Twelve impenetrable particles of unequal masses

Point particles of masses 1, 3, 1, 4, 6, 4, 3, 1, 3, 1, 4 and 4 keep that order in a hard box of length 1. H = −Σ(1/mᵢ)∂ᵢ², and ψ vanishes at every contact, so this is a billiard in a 12-simplex. Bound its ground energy E, in units of π².

Bounds are rounded outwards (lower ones down, upper ones up). Percentages come from the printed bounds.

Equal masses m are free fermions with E = 650/m, and adding mass lowers E, so 325/3 ≤ E ≤ 650.

Let s₀, …, s₁₂ be the gaps. Their product φ is positive, and its local energy Hφ/φ, whose minimum is a lower bound (Barta), is 2/(s₀s₁) + 2/(3s₁s₂) + 2/(s₂s₃) + 1/(2s₃s₄) + 1/(3s₄s₅) + 1/(2s₅s₆) + 2/(3s₆s₇) + 2/(s₇s₈) + 2/(3s₈s₉) + 2/(s₉s₁₀) + 1/(2s₁₀s₁₁) + 1/(2s₁₁s₁₂). Apply AM–GM with the weights (8, 2, 7, 3, 3, 4, 3, 7, 2, 7, 2, 5)/53. The resulting monomial is least at s = (8, 10, 9, 10, 6, 7, 7, 10, 9, 9, 9, 7, 5)/106, so π²E ≥ 8×53³/(5⁵·6¹⁰·7⁴²·8¹⁸·9³⁹·10³⁰·12³·16⁴·18³·20⁵)^(1/53), or E ≥ 189.8.

Dropping the kinetic energy of every (k + 1)-th particle turns it into a wall that may stand anywhere. A block between walls costs e/length², and by Hölder the blocks together cost at least (Σ∛e)³. Unequal blocks are triangles and tetrahedra, certified by finite elements. Their e and all cube roots are rounded down.

k | frozen particles | blocks' masses and e | cost
1 | 1, 3, 5, 7, 9, 11 | (3) 1/3; (4) 1/4; (4) 1/4; (1) 1; (1) 1; (4) 1/4 | (0.693 + 0.629 + 0.629 + 1 + 1 + 0.629)³ ≥ 96.07
1 | 2, 4, 6, 8, 10, 12 | (1) 1; (1) 1; (6) 1/6; (3) 1/3; (3) 1/3; (4) 1/4 | (1 + 1 + 0.550 + 0.693 + 0.693 + 0.629)³ ≥ 95.13
2 | 1, 4, 7, 10 | (3, 1) 3.111; (6, 4) 1.031; (1, 3) 3.111; (4, 4) 5/4 | (1.459 + 1.010 + 1.459 + 1.077)³ ≥ 125.3
2 | 2, 5, 8, 11 | (1) 1; (1, 4) 2.812; (4, 3) 1.450; (3, 1) 3.111; (4) 1/4 | (1 + 1.411 + 1.131 + 1.459 + 0.629)³ ≥ 178.4
2 | 3, 6, 9, 12 | (1, 3) 3.111; (4, 6) 1.031; (3, 1) 3.111; (1, 4) 2.812 | (1.459 + 1.010 + 1.459 + 1.411)³ ≥ 152.1
3 | 1, 5, 9 | (3, 1, 4) 6.515; (4, 3, 1) 6.752; (1, 4, 4) 6.327 | (1.867 + 1.890 + 1.849)³ ≥ 176.1
3 | 2, 6, 10 | (1) 1; (1, 4, 6) 5.678; (3, 1, 3) 7.028; (4, 4) 5/4 | (1 + 1.784 + 1.915 + 1.077)³ ≥ 192.6
3 | 3, 7, 11 | (1, 3) 3.111; (4, 6, 4) 3.132; (1, 3, 1) 10.83; (4) 1/4 | (1.459 + 1.463 + 2.212 + 0.629)³ ≥ 191.4
3 | 4, 8, 12 | (1, 3, 1) 10.83; (6, 4, 3) 3.419; (3, 1, 4) 6.515 | (2.212 + 1.506 + 1.867)³ ≥ 174.2

Each particle moves in k of its k + 1 rows, so E ≥ 96.07 + 95.13 ≥ 191.2, E ≥ (125.3 + 178.4 + 152.1)/2 ≥ 227.9 and E ≥ (176.1 + 192.6 + 191.4 + 174.2)/3 ≥ 244.7. From above, try Πsᵃ, with a power a for each gap.

gap | adjacent Σ1/m | a | Σ(1/m)/(2a − 1) | mean s
s₀ | 1 | 3/2 | 1/2 | 4/52.5 = 0.076
s₁ | 1 + 1/3 = 4/3 | 7/4 | 8/15 | 4.5/52.5 = 0.086
s₂ | 1/3 + 1 = 4/3 | 7/4 | 8/15 | 4.5/52.5 = 0.086
s₃ | 1 + 1/4 = 5/4 | 7/4 | 1/2 | 4.5/52.5 = 0.086
s₄ | 1/4 + 1/6 = 5/12 | 5/4 | 5/18 | 3.5/52.5 = 0.067
s₅ | 1/6 + 1/4 = 5/12 | 5/4 | 5/18 | 3.5/52.5 = 0.067
s₆ | 1/4 + 1/3 = 7/12 | 5/4 | 7/18 | 3.5/52.5 = 0.067
s₇ | 1/3 + 1 = 4/3 | 7/4 | 8/15 | 4.5/52.5 = 0.086
s₈ | 1 + 1/3 = 4/3 | 7/4 | 8/15 | 4.5/52.5 = 0.086
s₉ | 1/3 + 1 = 4/3 | 7/4 | 8/15 | 4.5/52.5 = 0.086
s₁₀ | 1 + 1/4 = 5/4 | 7/4 | 1/2 | 4.5/52.5 = 0.086
s₁₁ | 1/4 + 1/4 = 1/2 | 5/4 | 1/3 | 3.5/52.5 = 0.067
s₁₂ | 1/4 | 1 | 1/4 | 3/52.5 = 0.057

With Σ(2a + 1) = 52.5 and the fourth column's sum, Dirichlet's integral gives π²E ≤ 51.5×50.5×(205/36)/4. A polynomial factor improves on it:

degree | terms | E ≤ | excess over 244.7 | time
0 | 1 | 375.2 | 53% | 9 ms
1 | 13 | 371.1 | 52% | 10 ms
2 | 91 | 341.5 | 40% | 30 ms
3 | 455 | 332.9 | 36% | 0.8 s

So 244.7 ≤ E ≤ 332.9, where the lower bound is that of k = 3. The last trial state has the mean gaps (0.079, 0.088, 0.088, 0.087, 0.061, 0.061, 0.067, 0.089, 0.089, 0.088, 0.087, 0.064, 0.052).